Three lower bounds compared for a hindered plane rotor

(a) A plane rotor has H = −d²/dθ² + V with V = (1/5) cos 2θ + (1/5) cos 4θ, on 2π-periodic functions and in units of its rotational constant. E₀ is its lowest energy. Bound E₀ by a solvable potential, by a factorization and by Temple's inequality.
(b) As in (a), with V = cos 2θ + (1/5) cos 4θ.

Bounds are rounded outwards (lower ones down, upper ones up), and energy variances are rounded up. Gaps, percentages and ratios of misses come from the rounded numbers as printed.

(a) The ground state has no node, so work among states even in θ. With c = cos θ ∈ [−1, 1], V = 8c⁴/5 − 6c²/5.

Without V, level n is n². Since
  V + 9/40 = 8c⁴/5 − 6c²/5 + 9/40 = (8/5)(c² − 3/8)² ≥ 0
min–max gives E₀ ≥ −9/40.

For real W(θ), integrating ‖ψ′ + Wψ‖² by parts gives H = A†A + U, with A = d/dθ + W and U = V + W′ − W². As A†A ≥ 0, E₀ ≥ inf U, and a number lies under U if the difference can be written with no negative term. With W = ac³ sin θ, U = a²c⁸ − a²c⁶ + (4a + 8/5)c⁴ − (3a + 6/5)c², and inf U is largest near a = −0.397. For W = −(2c³/5) sin θ,
  W′ = 6c²/5 − 8c⁴/5 and W² = 4c⁶/25 − 4c⁸/25
  U = 4c⁸/25 − 4c⁶/25
  U + 27/1600 = 4c⁸/25 − 4c⁶/25 + 27/1600 = (c² − 3/4)²(4c⁴/25 + 2c²/25 + 3/100) ≥ 0
so E₀ ≥ −27/1600 > −0.0169.

Let E₁ be the next level in this sector. Without V, level n is n². Since
  V + 9/40 = 8c⁴/5 − 6c²/5 + 9/40 = (8/5)(c² − 3/8)² ≥ 0
min–max gives E₁ ≥ 1 − 9/40 = 31/40 > 3/4. If E₁ ≥ ρ, then (H − E₀)(H − ρ) ≥ 0, so a state of mean energy η < ρ and variance σ² gives Temple's bounds η − σ²/(ρ − η) ≤ E₀ ≤ η.

For ψ = 1 − c²/6, Hψ = −4c⁶/15 + 9c⁴/5 − 28c²/15 + 1/3. Averaging over the normalized measure, ⟨cⁿ⁺²⟩/⟨cⁿ⟩ = (n + 1)/(n + 2) and odd moments vanish, so ⟨c²⟩ = 1/2, ⟨c⁴⟩ = 3/8, ⟨c⁶⟩ = 5/16, ⟨c⁸⟩ = 35/128, ⟨c¹⁰⟩ = 63/256 and ⟨c¹²⟩ = 231/1024. Then
  ‖ψ‖² = ⟨c⁴/36 − c²/3 + 1⟩ = 1/96 − 1/6 + 1 = 27/32
  (ψ, Hψ) = ⟨2c⁸/45 − 17c⁶/30 + 19c⁴/9 − 173c²/90 + 1/3⟩ = 7/576 − 17/96 + 19/24 − 173/180 + 1/3 = −1/960
  ‖Hψ‖² = ⟨16c¹²/225 − 24c¹⁰/25 + 953c⁸/225 − 1552c⁶/225 + 1054c⁴/225 − 56c²/45 + 1/9⟩ = 77/4800 − 189/800 + 6671/5760 − 97/45 + 527/300 − 28/45 + 1/9 = 161/5760
so η = (−1/960)/(27/32) = −1/810 and σ² = (161/5760)/(27/32) − (1/810)² < 0.0332. Thus E₀ ≥ −1/810 − 0.0332/(3/4 + 1/810) > −0.0455.

So −0.0169 ≤ E₀ ≤ −0.0012, a gap of 7.2% of the zero-point energy (0.219). Numerically (uncertified) E₀ ≈ −0.00606. On the same scale the lower bounds −0.2250, −0.0169 and −0.0455 miss it by 100%, 4.9% and 18%, and the upper by 2.2%. Here the factorization comes 0.03944/0.01084 ≈ 3.6 times closer than Temple's inequality.

(b) With c = cos θ ∈ [−1, 1], V = 8c⁴/5 + 2c²/5 − 4/5.

Without V, level n is n². Since
  V + 4/5 = 8c⁴/5 + 2c²/5 ≥ 0
min–max gives E₀ ≥ −4/5.

With W = (bc³ + ac) sin θ, U = b²c⁸ + (2ab − b²)c⁶ + (a² − 2ab + 4b + 8/5)c⁴ + (−a² + 2a − 3b + 2/5)c² − a − 4/5, and inf U is largest near a = −0.652 and b = −0.550. For W = (−21c³/40 − 13c/20) sin θ,
  W′ = −21c⁴/10 + 11c²/40 + 13/20 and W² = −441c⁸/1600 − 651c⁶/1600 + 13c⁴/50 + 169c²/400
  U = 441c⁸/1600 + 651c⁶/1600 − 19c⁴/25 + 101c²/400 − 3/20
  U + 3/20 = c²(c² − 2/3)²(441c²/1600 + 159/1600) + (27/40)c²(c² − 5/9)² ≥ 0
so E₀ ≥ −3/20 = −0.15.

Without V, level n is n². Since
  V + 4/5 = 8c⁴/5 + 2c²/5 ≥ 0
min–max gives E₁ ≥ 1 − 4/5 = 1/5.

For ψ = 1 − 2c²/5, Hψ = −16c⁶/25 + 36c⁴/25 − 22c²/25. Averaging over the normalized measure, ⟨cⁿ⁺²⟩/⟨cⁿ⟩ = (n + 1)/(n + 2) and odd moments vanish, so ⟨c²⟩ = 1/2, ⟨c⁴⟩ = 3/8, ⟨c⁶⟩ = 5/16, ⟨c⁸⟩ = 35/128, ⟨c¹⁰⟩ = 63/256 and ⟨c¹²⟩ = 231/1024. Then
  ‖ψ‖² = ⟨4c⁴/25 − 4c²/5 + 1⟩ = 3/50 − 2/5 + 1 = 33/50
  (ψ, Hψ) = ⟨32c⁸/125 − 152c⁶/125 + 224c⁴/125 − 22c²/25⟩ = 7/100 − 19/50 + 84/125 − 11/25 = −39/500
  ‖Hψ‖² = ⟨256c¹²/625 − 1152c¹⁰/625 + 16c⁸/5 − 1584c⁶/625 + 484c⁴/625⟩ = 231/2500 − 567/1250 + 7/8 − 99/125 + 363/1250 = 61/5000
so η = (−39/500)/(33/50) = −13/110 and σ² = (61/5000)/(33/50) − (13/110)² = 41/9075. Thus E₀ ≥ −13/110 − (41/9075)/(1/5 + 13/110) = −139/1050 > −0.13239.

So −0.13239 ≤ E₀ ≤ −0.11818, a gap of 2.1% of the zero-point energy (0.681). Numerically (uncertified) E₀ ≈ −0.118735. On the same scale the lower bounds −0.80000, −0.15000 and −0.13239 miss it by 100%, 4.6% and 2.0%, and the upper by 0.081%. Here Temple's inequality comes 0.031265/0.013655 ≈ 2.3 times closer than the factorization.